Anharmonic zero-point energy of FGaCl

In dimensionless normal coordinates q ∈ ℝ³, without rotational and Coriolis terms, model FGaCl by H = Σωᵢ(pᵢ² + qᵢ²)/2 + V₃ + V₄ + 0.015Σqᵢ⁶, with pᵢ = −i∂ᵢ. In cm⁻¹, ω₁ = 638 (Ga–F stretch), ω₂ = 374 (Ga–Cl stretch) and ω₃ = 140 (bend), and

V₃ = −36q₁³ − 6.6q₁²q₂ + 6.8q₁q₂² − 14q₁q₂q₃ + 27q₁q₃² − 18q₂³ − 5.3q₂²q₃ − 3.1q₃³,
V₄ = 2.6q₁⁴ − 0.032q₁²q₂² − 6.2q₁²q₃² + 1.1q₂⁴ − 0.52q₂²q₃² + 0.71q₃⁴.

These are the leading terms, rounded, of a fit to B3LYP/def2-TZVPP gradients, and the sextic wall is added by hand. Bound the lowest eigenvalue E. All claims are about this model, not about experiment.

Bounds, including any figure marked "at least", are rounded outwards (lower ones down, upper ones up), and the threshold for t is rounded up. Widths and percentages come from the printed numbers.

The wall is needed. Without it, the potential along q = t(1, 0, 1) is 389t² − 12.1t³ − 2.89t⁴, negative beyond t = 9.70, so a wave packet moved out there has arbitrarily low energy.

The harmonic ground state has energy 576, plus ¾(2.6 + 1.1 + 0.71) + ¼(−0.032 − 6.2 − 0.52) = 1.6195 from V₄ and 0.084375 from the wall. So E ≤ 577.703875. At second order, V₃'s mean slopes lower this by 37.1²/1276 + 30.3²/748 + 7.3²/280 = 2.496, and its three-quantum states by 0.984 (0.508 from q₁³). The result, 574.224, is no bound.

For polynomials Wᵢ(q), ‖(∂ᵢ + Wᵢ)ψ‖² ≥ 0 says that pᵢ² ≥ ∂ᵢWᵢ − Wᵢ². So E ≥ L if the potential plus Σωᵢ(∂ᵢWᵢ − Wᵢ²)/2 − L is a sum of squares. A semidefinite program finds W and a Gram matrix of size 20, which are then made exact and checked. The slack is the distance from L to the best upper bound, 574.259, relative to the 3.44 by which the harmonic state lies above that.

terms in Wᵢ | coefficients | L | slack | time
linear | 12 | 370.4 | 5930% | 100 ms
linear, and qᵢ², qᵢ³ | 18 | 531.4 | 1250% | 100 ms
any quadratic (without qᵢ³) | 30 | 520.1 | 1570% | 100 ms
cubic in qᵢ and one other mode | 48 | 569.0 | 153% | 100 ms
any cubic | 60 | 574.10 | 4.6% | 200 ms

Ritz's method gives E ≤ 575.23 with up to 2 quanta (10 states), 574.262 with up to 4 quanta (35 states) and 574.259 with up to 6 quanta (84 states). Up to 14 quanta change none of these digits.

The last certificate's largest terms are

W₁ ≈ 0.999q₁ − 0.056q₁² − 0.046 + 0.028q₃² − 0.012q₂q₃
W₂ ≈ q₂ − 0.053 − 0.048q₂² − 0.013q₁q₃ − 0.011q₂q₃
W₃ ≈ 0.997q₃ + 0.065q₁q₃ − 0.037 − 0.022q₃² − 0.016q₁²q₃

To first order, −36q₁³ calls for 3·(−36)/1914 = −0.056 as the coefficient of q₁² in W₁; the optimum has −0.056. The dual program is a relaxation: it minimizes the energy over moments of q that obey just these inequalities. The next table gives the fall in L when one Wᵢ alone is kept linear, and uncertified moments for linear W / cubic W / the best Ritz state.

mode | loss | ⟨q⟩ | ⟨q²⟩ | ⟨q⁴⟩
1 (638) | 68 | −0.020 / 0.058 / 0.058 | 0.779 / 0.509 / 0.509 | 38.07 / 0.70 / 0.78
2 (374) | 29 | 0.033 / 0.081 / 0.081 | 0.683 / 0.511 / 0.510 | 29.78 / 0.76 / 0.79
3 (140) | 3.3 | 0.072 / 0.054 / 0.054 | 1.352 / 0.508 / 0.507 | 90.49 / 0.81 / 0.77

Of the first row's slack, the second row (one-mode terms) removes 79%, and the fourth (those and pairs of modes) 97%. For this model of FGaCl, 574.10 ≤ E ≤ 574.259, a width of 0.028% of E. The harmonic value 576 is too high by at least 1.7, and the second-order one is not excluded. With the wall raised from 0.015, the same methods give [574.26, 574.44] (width 0.18) at 0.045 and [574.66, 575.07] (width 0.41) at 0.15.

Gaps and ratios use the printed bounds unless stated. Intermediate decimals and uncertified values are each rounded from full precision, but the second-order result uses the printed terms. The final lower bound is the row 'any cubic', and needs its whole certificate, not just the terms printed.